Casimir inequalities for a spin-(1, 1, 3/2) Heisenberg strip with three sites, two pentagons and one hexagon per cell

Each cell n ∈ ℤ has spins aₙ, bₙ and cₙ of lengths 1, 1 and 3/2 (ħ = 1), and

H = Σₙ [aₙ·bₙ + 2 (aₙ·bₙ₊₁ + bₙ·cₙ₊₁ + cₙ·aₙ₊₂) + cₙ·cₙ₊₁].

Bound the ground-state energy per cell, e, in exact rationals by adding angular momenta.

Bounds are rounded outwards (lower ones down, upper ones up), but a fraction's decimal after ≈ is rounded to the nearest. The gap and percentages come from the printed bounds.

Averaged over n, let x = ⟨aₙ·bₙ⟩, y = ⟨aₙ·bₙ₊₁⟩, z = ⟨bₙ·cₙ₊₁ + cₙ·aₙ₊₂⟩/2 and u = ⟨cₙ·cₙ₊₁⟩, so that e = x + 2y + 4z + u. A block here is two groups of spins, with one coupling inside each and one between them. The pairs in a group of total length A add up to [A(A + 1) − Σs(s + 1)]/2, and groups of lengths A ≥ B have a scalar product in [−B(A + 1), AB]. A block's lowest level, averaged over its images under the lattice's symmetries, is a linear inequality on the means, and a linear program combines these.

Single bonds give x ≥ −2, y ≥ −2, z ≥ −5/2 and u ≥ −15/4, so e ≥ −2 − 4 − 10 − 15/4 = −79/4 = −19.75.

Blocks of three spins:
- b₁·(a₁ + c₂) ≥ −1×(5/2 + 1), so x + z ≥ −7/2 (the last optimum had −9/2).
- b₂·(a₁ + c₃) ≥ −1×(5/2 + 1), so y + z ≥ −7/2 (was −9/2).
- c₂·(b₁ + c₁) ≥ −3/2×(5/2 + 1), so z + u ≥ −21/4 (was −25/4).
Then e = (x + z) + 2(y + z) + (z + u) ≥ −7/2 − 7 − 21/4 = −63/4 = −15.75. An optimal point is x = −5/4, y = −5/4, z = −9/4, u = −3.

Blocks of four spins:
- b₂·(a₁ + a₂ + c₃) ≥ −1×(7/2 + 1), so x + y + z ≥ −9/2 (was −19/4).
- c₂·(b₁ + c₁ + a₄) ≥ −3/2×(7/2 + 1), so 2z + u ≥ −27/4 (was −15/2).
Then e = (x + y + z) + (y + z) + (2z + u) ≥ −9/2 − 7/2 − 27/4 = −59/4 = −14.75. An optimal point is x = −1, y = −3/2, z = −2, u = −11/4. Such blocks of five or six gain nothing in x, y, z and u alone.

Bring in the uncoupled p = ⟨bₙ·cₙ₊₂ + cₙ·aₙ₊₃⟩/2 and q = ⟨aₙ·cₙ₊₂ + cₙ·bₙ₊₃⟩/2, which must cancel in the end:
- With a₁ + b₁ of length 0, 1 or 2, −4 c₃·(a₁ + b₁) + 3 a₁·b₁ is at least 0 − 6 = −6, −6 − 3 = −9 or −12 + 3 = −9, so 3x − 4p − 4q ≥ −9.
- With a₁ + b₁ of length 0, 1 or 2, −2 c₃·(a₁ + b₁) + 3 a₁·b₁ is at least 0 − 6 = −6, −3 − 3 = −6 or −6 + 3 = −3, so 3x − 2p − 2q ≥ −6.
- With a₁ + c₃ of length ½, 3/2 or 5/2, 5 b₂·(a₁ + c₃) + 2 a₁·c₃ is at least −5 − 5 = −10, −25/2 − 2 = −29/2 or −35/2 + 3 = −29/2, so 5y + 5z + 2q ≥ −29/2.
- c₂·(b₁ + a₄) ≥ −3/2×(2 + 1), so z ≥ −9/4.
- With b₁ + c₂ of length ½, 3/2 or 5/2, 3 c₃·(b₁ + c₂) + 5 b₁·c₂ is at least −15/4 − 25/2 = −65/4, −45/4 − 5 = −65/4 or −63/4 + 15/2 = −33/4, so 5z + 3u + 3p ≥ −65/4.
Then e = (1/15)(3x − 4p − 4q) + (4/15)(3x − 2p − 2q) + (2/5)(5y + 5z + 2q) + (4/15)z + (1/5)(2z + u) + (4/15)(5z + 3u + 3p) ≥ −3/5 − 8/5 − 29/5 − 3/5 − 27/20 − 13/3 = −857/60 ≈ −14.2833. An optimal point is x = −1, y = −61/60, z = −9/4, u = −9/4, p = 7/12, q = 11/12.

Bring in the uncoupled r = ⟨bₙ·cₙ + cₙ·aₙ₊₁⟩/2 and t = ⟨bₙ·aₙ₊₃⟩, which must cancel in the end:
- With b₁ + c₁ + a₄ of length ½, 3/2, 5/2 or 7/2, 7 c₂·(b₁ + c₁ + a₄) + 3 (b₁·c₁ + b₁·a₄ + c₁·a₄) is at least −35/4 − 21/2 = −77/4, −105/4 − 6 = −129/4, −147/4 + 3/2 = −141/4 or −189/4 + 12 = −141/4, so 14z + 7u + 3p + 3r + 3t ≥ −141/4.
- With c₁ + a₄ of length ½, 3/2 or 5/2, −5 b₁·(c₁ + a₄) + 2 c₁·a₄ is at least −5/2 − 5 = −15/2, −15/2 − 2 = −19/2 or −25/2 + 3 = −19/2, so 2p − 5r − 5t ≥ −19/2.
Then e = (1/10)(x + y + z) + (3/10)(3x − 2p − 2q) + (2/5)(y + z) + (3/10)(5y + 5z + 2q) + (1/7)(14z + 7u + 3p + 3r + 3t) + (3/35)(2p − 5r − 5t) ≥ −9/20 − 9/5 − 7/5 − 87/20 − 141/28 − 57/70 = −277/20 = −13.85. An optimal point is x = −1, y = −2, z = −3/2, u = −57/20, p = 0, q = 3/2, r = 3/2, t = 2/5.

All two-group blocks of up to six among nine consecutive spins (ordered a₁, b₁, c₁, a₂, …), with 16 unknowns, give e ≥ −13.3152 from 14 inequalities, a separate certificate that is not printed. The uncoupled p, q, r and t were picked with hindsight, by trying subsets of the means in this program's certificate.

From above, take products of blocks in which two groups at full length are coupled to their least total spin. The projection theorem gives the moments, and a bond between blocks has their product. Periods of 1, 2 and 3 cells were searched.
- Single spins, repeated every two cells: point a₁, b₂, c₂ up and b₁, c₁, a₂ down. Then x = −1, y = 1, z = −3/2 and u = −9/4, so e ≤ −29/4 = −7.25.
- Pairs, repeated every three cells: couple c₃ with b₂ to total spin ½, pointing up, so that ⟨b₂·c₃⟩ = −5/2, ⟨cᶻ₃⟩ = 5/6 and ⟨bᶻ₂⟩ = −1/3; likewise c₂ with a₄, pointing up; point a₃, b₃ up and b₁, c₁, a₂ down. Then x = (2×1/3 + 1)/3 = 5/9, y = (1/9 − 2×1)/3 = −17/27, z = (−2×5/6 − 2×5/2 − 2×3/2)/6 = −29/18 and u = (−2×5/4 + 25/36)/3 = −65/108, so e ≤ −31/4 = −7.75.
- Up to five spins, repeated every two cells: couple b₁ + a₄ (spin 2) with c₂ to total spin ½, pointing down, so that, for example, ⟨b₁·c₂⟩ = −9/4, ⟨bᶻ₁⟩ = −1/2 and ⟨cᶻ₂⟩ = 1/2; likewise b₂ + a₅ with c₃, pointing up. Then x = −1/4, y = 1/4, z = −9/4 and u = −1/4, so e ≤ −9.

Numerically, locally translation-invariant density matrices on 7 spins certify e ≥ −14.971 (2 s for the best cluster tried), and a matrix-product state of bond dimension 32 certifies e ≤ −10.799 (3 s). The gap between the rational bounds −13.3152 (from all two-group blocks) and −9 is 4.32, about 40% of |e| ≈ 10.799.

The matrix-product state has x = 0.196, y = −1.174, z = −1.807, u = −1.421, p = 0.509, q = 0.745, r = 0.754 and t = 0.623 (uncertified). Its excess over −277/20, which includes its own error, is the sum of each inequality's slack times its multiplier:

inequality | slack | multiplier | product
x + y + z ≥ −9/2 | 1.715 | 1/10 | 0.172
3x − 2p − 2q ≥ −6 | 4.080 | 3/10 | 1.224
y + z ≥ −7/2 | 0.519 | 2/5 | 0.208
5y + 5z + 2q ≥ −29/2 | 1.085 | 3/10 | 0.326
14z + 7u + 3p + 3r + 3t ≥ −141/4 | 5.663 | 1/7 | 0.809
2p − 5r − 5t ≥ −19/2 | 3.633 | 3/35 | 0.311

These products, from the rounded means, add up to 3.050.

With coupling J on the x and u bonds, e = Jx + 2y + 4z + Ju. Keep to coupled pairs. Other blocks then matter too:
- c₂·(b₁ + c₁ + c₃ + a₄) ≥ −3/2×(5 + 1), so z + u ≥ −9/2.
- c₂·(c₁ + c₃) ≥ −3/2×(3 + 1), so u ≥ −3.

J | optimal x, y, z, u | e ≥
0 to 2 | −1, −5/4, −9/4, −9/4 | −23/2 − (13/4)J
2 to 8 | −2, −1, −3/2, −3 | −8 − 5J